Limits on short-range order in an alloy on the rhombohedral lattice of chains

The infinite rhombohedral lattice of chains consists of the integer points (x, y, z) with x − y ≡ z mod 3, with metric R² = 10x² + 10xy + 10y² + z². A fraction θ of the sites hold solute atoms (n = 1), and the rest host atoms (n = 0). Each symmetry class of pairs has a mean P = ⟨nᵢnⱼ⟩ and a Warren–Cowley parameter α = (P − θ²)/(θ − θ²).

class | R² | example | pairs per site
1 | 9 | (0,0,0) to (0,0,3) | 1
2 | 11 | (0,0,0) to (1,0,1) | 3
3 | 14 | (0,0,0) to (0,1,2) | 3

Bound α₃ from both sides, over all arrangements with (θ, α₁, α₂) = (1/6, 0.6, −0.15), (1/2, −0.8, −0.9) or (1/3, 0.15, −0.3).

An inequality that holds in every state of a small cluster can be averaged over all the cluster's symmetry images. That makes it a linear constraint on the moments (θ, P₁, P₂, P₃) in any configuration, periodic or not. Below, a, b, c, … are the values on a cluster's sites, in order, and brackets give the classes of their pairs. Coexisting domains of periodic structures attain any weighted mean of their moments.

For (1/6, 0.6, −0.15), P = (1 + 5α)/36.
Trivially P₁ ≥ 0, so α₁ ≥ −1/5. Let I be the pure host, with moments (0, 0, 0, 0). Let II be solute atoms only where z ≡ 0 mod 4 (4-site cell, space group R-3m), with moments (1/4, 0, 0, 0). The mixture (1/3) I + (2/3) II attains it.
On the pair a (0,0,0), b (0,0,3) [in class 1], L₁ = ⟨a(1−b)⟩ = θ − P₁ ≥ 0.
P₁ = θ − L₁ ≤ 1/6, so α₁ ≤ 1. Let III be the pure solute, with moments (1, 1, 1, 1). The mixture (5/6) I + (1/6) III attains it.

Now fix α₁ = 0.6, so that P₁ = 1/9.
Trivially P₂ ≥ 0, so α₂ ≥ −1/5. Let IV be solute atoms only where z ≡ 0 mod 3 (3-site cell, space group P-3m1), with moments (1/3, 1/3, 0, 0). The mixture (4/9) I + (2/9) II + (1/3) IV attains it.
On the triangle a (0,0,0), b (1,0,1), c (0,0,3) [ac in class 1; ab in 2; bc in 3], the integer N = a−b+c has ⟨N⟩ = θ and ⟨N²⟩ = 3θ + 2P₁ − 2P₂ − 2P₃, so N(N−1) ≥ 0 gives L₂ = θ + P₁ − P₂ − P₃ ≥ 0.
On (0,0,0), (1,0,1), (0,1,2) [ab, bc in 2; ac in 3], (a−b+c)(a−b+c−1) ≥ 0 gives L₃ = θ − 2P₂ + P₃ ≥ 0.
P₂ = (2θ + P₁ − L₂ − L₃)/3 ≤ 4/27, so α₂ ≤ 13/15. Let V be solute atoms only where x + z ≡ 0 mod 2 (2-site cell, space group C2/m), with moments (1/2, 0, 1/3, 1/6). The mixture (7/9) I + (1/9) V + (1/9) III attains it.

Now fix α₂ = −0.15, so that P₁ = 1/9 and P₂ = 1/144.
Trivially P₃ ≥ 0, so α₃ ≥ −1/5. Let VI be solute atoms only where z ≡ 0, 1 mod 4 (4-site cell, space group R-3m), with moments (1/2, 1/4, 1/4, 0). The mixture (67/144) I + (7/36) II + (5/16) IV + (1/36) VI attains it.
On the sites of L₂, (a+b−c)(a+b−c−1) ≥ 0 gives L₄ = θ − P₁ + P₂ − P₃ ≥ 0.
P₃ = θ − P₁ + P₂ − L₄ ≤ 1/16, so α₃ ≤ 1/4. Let VII be solute atoms only where z ≡ 0 mod 2 (2-site cell, space group R-3m), with moments (1/2, 0, 0, 1/2). The mixture (41/72) I + (5/16) IV + (1/9) VII + (1/144) III attains it. These bounds on α₃ span 38% of a lone pair's range, −1/5 to 1.

For (1/2, −0.8, −0.9), P = (1 + α)/4, so P₁ = 1/20 and P₂ = 1/40.
On the sites of L₃, (a+b+c−1)(a+b+c−2) ≥ 0 gives L₅ = 1 − 3θ + 2P₂ + P₃ ≥ 0.
P₃ = 3θ + L₅ − 1 − 2P₂ ≥ 9/20, so α₃ ≥ 4/5. Let VIII be solute atoms only where y ≡ 0 mod 2 (2-site cell, space group P2/m), with moments (1/2, 1/2, 1/6, 1/6). The mixture (7/8) VII + (1/20) VI + (3/40) VIII attains it.
P₃ = θ − P₁ + P₂ − L₄ ≤ 19/40, so α₃ ≤ 9/10. The mixture (3/40) IV + (9/10) VII + (1/40) III attains it. These bounds on α₃ span 5.0% of a lone pair's range, −1 to 1. They rule out α₃ = 0.

For (1/3, 0.15, −0.3), P = (1 + 2α)/9, so P₁ = 13/90 and P₂ = 2/45.
On the tetrahedron a (0,0,0), b (1,0,1), c (0,1,2), d (0,0,3) [ad in 1; ab, bc, cd in 2; ac, bd in 3], N = a+b+c+d has ⟨N⟩ = 4θ and ⟨N²⟩ = 4θ + 2P₁ + 6P₂ + 4P₃, so (N−1)(N−2) ≥ 0 gives L₆ = 1 − 4θ + P₁ + 3P₂ + 2P₃ ≥ 0.
P₃ = (4θ + L₆ − 1 − P₁ − 3P₂)/2 ≥ 1/36, so α₃ ≥ −3/8. The mixture (7/15) II + (3/10) IV + (1/18) VII + (8/45) VI attains it.
P₃ = θ − P₁ + P₂ − L₄ ≤ 7/30, so α₃ ≤ 11/20. The mixture (5/18) I + (3/10) IV + (17/45) VII + (2/45) III attains it. These bounds on α₃ span 62% of a lone pair's range, −1/2 to 1.

The searches whose results were kept took 0.01 s, with candidate clusters and inequalities already listed.